Density-matrix bounds for OF₂⁺ as F1–O–F2 bends, (9e, 7o)

The model geometry is C2v, with these bond lengths in Å: each O–F 1.30. Angle: F1–O–F2 108°. From there the angle F1–O–F2 is set to θ = 90°, 105°, 120°, 135°, 150° and 165°. At each point H is the Coulomb Hamiltonian of 9 electrons in the 7 natural orbitals of a ²B₁ CASSCF/cc-pVDZ solution, with 8 inner orbitals (5 a₁, 3 b₂) kept full. This finite model is defined by its integrals in double precision, and its lower bounds say nothing about the continuum.

Orbitals at 105° (C2v labels; main atomic weights):
1 (a₂): nonbonding π; F 2p 100%
2 (b₁): π(O–F); F 2p 68%, O 2p 31%
3 (a₁): σ(O–F); O 2p 50%, F 2p 47%
4 (b₂): σ(O–F); F 2p 58%, O 2p 40%
5 (b₁): π*(O–F); O 2p 68%, F 2p 32%
6 (a₁): σ*(O–F); F 2p 48%, O 2p 32%
7 (b₂): σ*(O–F); O 2p 49%, F 2p 41%

E(θ) is H's lowest doublet eigenvalue, in millihartree (mEh) from −272.983 hartree. The correlation energy will mean its depth below Φ, the high-spin determinant of these orbitals with most weight in that state. How do the lower bounds hold up along this path, and what do they prove about its shape?

Energy bounds are rounded outwards (lower ones down, upper ones up). The gaps and percentages that follow come from the printed numbers.

⟨H⟩ is linear in the one- and two-electron density matrices (the moments), so its minimum under conditions that every state obeys is a lower bound, here certified in interval arithmetic. The minimizing moments are called the optimum. With annihilators a, occupations n = a†a and their total N, ⟨B†B⟩ ≥ 0 for any linear combination B of monomials aa (D), a†a† (Q) or a†a (G). For aaa (T1) or a†aa (T2), the three-electron terms cancel in ⟨B†B + BB†⟩ ≥ 0. With S_z = S = 1/2, the sum rules are ⟨X(N↑ − 5)⟩ = ⟨X(N↓ − 4)⟩ = ⟨XS₊⟩ = 0 for X = 1 or a†a.

Full CI gives the trial state Ψ (²B₁), which is numerically exact, so the gaps below are the lower bounds' own slack.
θ | natural occupations | weight of Φ | correlation energy | E ≤
90° | 1.98 1.98 1.93 1.92 1.04 0.07 0.07 | 0.91 | 157 | −131.091
105° | 1.98 1.98 1.93 1.93 1.04 0.08 0.07 | 0.91 | 155 | −155.420
120° | 1.98 1.98 1.93 1.93 1.04 0.09 0.06 | 0.91 | 155 | −145.354
135° | 1.98 1.98 1.92 1.92 1.04 0.10 0.06 | 0.90 | 157 | −115.337
150° | 1.98 1.98 1.92 1.91 1.04 0.12 0.05 | 0.90 | 159 | −70.706
165° | 1.98 1.98 1.91 1.90 1.04 0.13 0.05 | 0.89 | 159 | −14.898

Lower bounds, with each gap as a share of the correlation energy:
θ | DQ | DQG | DQG+T1 | DQG+T1+T2
90° | −606 (302%) | −140.96 (6.3%) | −136.60 (3.5%) | −131.920 (0.53%)
105° | −605 (290%) | −165.10 (6.2%) | −160.64 (3.4%) | −156.170 (0.48%)
120° | −589 (286%) | −155.28 (6.4%) | −150.73 (3.5%) | −146.074 (0.46%)
135° | −571 (290%) | −126.09 (6.8%) | −121.36 (3.8%) | −116.085 (0.48%)
150° | −556 (305%) | −82.82 (7.6%) | −77.98 (4.6%) | −71.549 (0.53%)
165° | −542 (332%) | −28.91 (8.8%) | −24.00 (5.7%) | −15.912 (0.64%)
mean seconds | 0.09 | 0.2 | 0.4 | 2.5

Next is the DQG optimum, uncertified. An eigenvalue is the least value of a condition's mean square over B with coefficients of norm 1 (– if above −10⁻⁵).
θ | DQG gap | largest difference from Ψ's occupations | T1 eigenvalue | T2 eigenvalue | gap closed by T1
90° | 9.869 | 0.013 | −0.015 | −0.015 | 44%
105° | 9.68 | 0.012 | −0.014 | −0.015 | 46%
120° | 9.926 | 0.012 | −0.011 | −0.013 | 46%
135° | 10.753 | 0.017 | −0.0094 | −0.013 | 44%
150° | 12.114 | 0.024 | −0.0089 | −0.015 | 40%
165° | 14.012 | 0.039 | −0.010 | −0.019 | 35%

At 105°, Ψ has the leading weights |2222100⟩ 0.910, |2211111⟩ 0.021, |2202120⟩ 0.011 (digits are occupations of that point's natural orbitals, in order). The DQG optimum violates T2, for example on orbitals 3, 4 [σ(O–F)] and 6, 7 [σ*(O–F)]. Take B₁ = a†₆↑a₇↓a₃↓ and B₂ = a†₆↑a₆↓a₄↓ (braces are anticommutators).
rounded mean of | Ψ | DQG
{B₁†, B₁} = n₃↓(1−n₆↑)n₇↓ + (1−n₃↓)n₆↑(1−n₇↓) = n₆↑ − n₃↓n₆↑ + n₃↓n₇↓ − n₆↑n₇↓ | 0.027 | 0.036
{B₂†, B₂} = n₄↓(1−n₆↑)n₆↓ + (1−n₄↓)n₆↑(1−n₆↓) | 0.017 | 0.006
{B₁†, B₂} = [(1−n₆↑) + n₆↑]a†₃↓a†₇↓a₆↓a₄↓ = a†₃↓a†₇↓a₆↓a₄↓ | 0.020 | 0.021
In the last column the cross term's size exceeds the Cauchy–Schwarz limit √(0.036×0.006) = 0.015. For B = B₁ − 2B₂, ⟨B†B + BB†⟩ = 0.036 + 4×0.006 − 4×0.021 = −0.024, against 0.015 in Ψ. Alone, this 2×2 block gives E ≥ −164.87, closing 2.4% of the gap.

That optimum also violates T1, for example on orbitals 3, 4 [σ(O–F)] and 6, 7 [σ*(O–F)]. Take B₁ = a₇↓a₃↓a₃↑ and B₂ = a₆↓a₄↓a₃↑.
rounded mean of | Ψ | DQG
{B₁†, B₁} = n₃↑n₃↓n₇↓ + (1−n₃↑)(1−n₃↓)(1−n₇↓) = 1 − n₃↑ − n₃↓ − n₇↓ + n₃↑n₃↓ + n₃↑n₇↓ + n₃↓n₇↓ | 0.025 | 0.035
{B₂†, B₂} = n₃↑n₄↓n₆↓ + (1−n₃↑)(1−n₄↓)(1−n₆↓) | 0.017 | 0.006
{B₁†, B₂} = [n₃↑ + (1−n₃↑)]a†₃↓a†₇↓a₆↓a₄↓ = a†₃↓a†₇↓a₆↓a₄↓ | 0.020 | 0.021
In the last column the cross term's size exceeds the Cauchy–Schwarz limit √(0.035×0.006) = 0.014. For B = B₁ − 2B₂, ⟨B†B + BB†⟩ = 0.035 + 4×0.006 − 4×0.021 = −0.025, against 0.013 in Ψ. Alone, this 2×2 block gives E ≥ −164.88, closing 2.3% of the gap.

At 165°, where the DQG gap is largest in mEh, Ψ has the leading weights |2222100⟩ 0.888, |2211111⟩ 0.023, |2220120⟩ 0.023. The DQG optimum violates T1, for example on orbitals 3 [σ(O–F)] and 6, 7 [σ*(O–F)]. For B = a₇↓a₆↓a₃↓, {B†, B} = n₃↓n₆↓n₇↓ + (1−n₃↓)(1−n₆↓)(1−n₇↓) = 1 − n₃↓ − n₆↓ − n₇↓ + n₃↓n₆↓ + n₃↓n₇↓ + n₆↓n₇↓ has the mean 0.001 in Ψ, but −0.006 in that optimum. Alone, this inequality gives E ≥ −28.57, closing 2.4% of the gap.

That optimum also violates T2, for example on orbitals 3 [σ(O–F)] and 6, 7 [σ*(O–F)]. Take B₁ = a†₃↓a₇↑a₆↑ and B₂ = a†₆↓a₇↑a₃↑.
rounded mean of | Ψ | DQG
{B₁†, B₁} = (1−n₃↓)n₆↑n₇↑ + n₃↓(1−n₆↑)(1−n₇↑) = n₃↓ − n₃↓n₆↑ − n₃↓n₇↑ + n₆↑n₇↑ | 0.894 | 0.878
{B₂†, B₂} = n₃↑(1−n₆↓)n₇↑ + (1−n₃↑)n₆↓(1−n₇↑) | 0.016 | 0.001
{B₁†, B₂} = −[n₇↑ + (1−n₇↑)]a†₆↑a†₆↓a₃↓a₃↑ = −a†₆↑a†₆↓a₃↓a₃↑ | 0.103 | 0.090
In the last column the cross term's size exceeds the Cauchy–Schwarz limit √(0.878×0.001) = 0.030. For B = B₁ − 7B₂, ⟨B†B + BB†⟩ = 0.878 + 49×0.001 − 14×0.090 = −0.333, against 0.236 in Ψ. Alone, this 2×2 block gives E ≥ −28.71, closing 1.4% of the gap.

One point's lower bound and another's upper bound enclose E(165°) − E(105°), which the trial energies put at 140.522.
conditions | at least | at most | width over that
DQG | −28.91 − (−155.420) = 126.51 | −14.898 − (−165.10) = 150.202 | 17%
DQG+T1 | −24.00 − (−155.420) = 131.42 | −14.898 − (−160.64) = 145.742 | 10%
DQG+T1+T2 | −15.912 − (−155.420) = 139.508 | −14.898 − (−156.170) = 141.272 | 1.3%
DQG proves that 105° is the lowest of these points in this orbital space, whereas DQ cannot rule out 90°, 120°, 135°, 150° or 165°.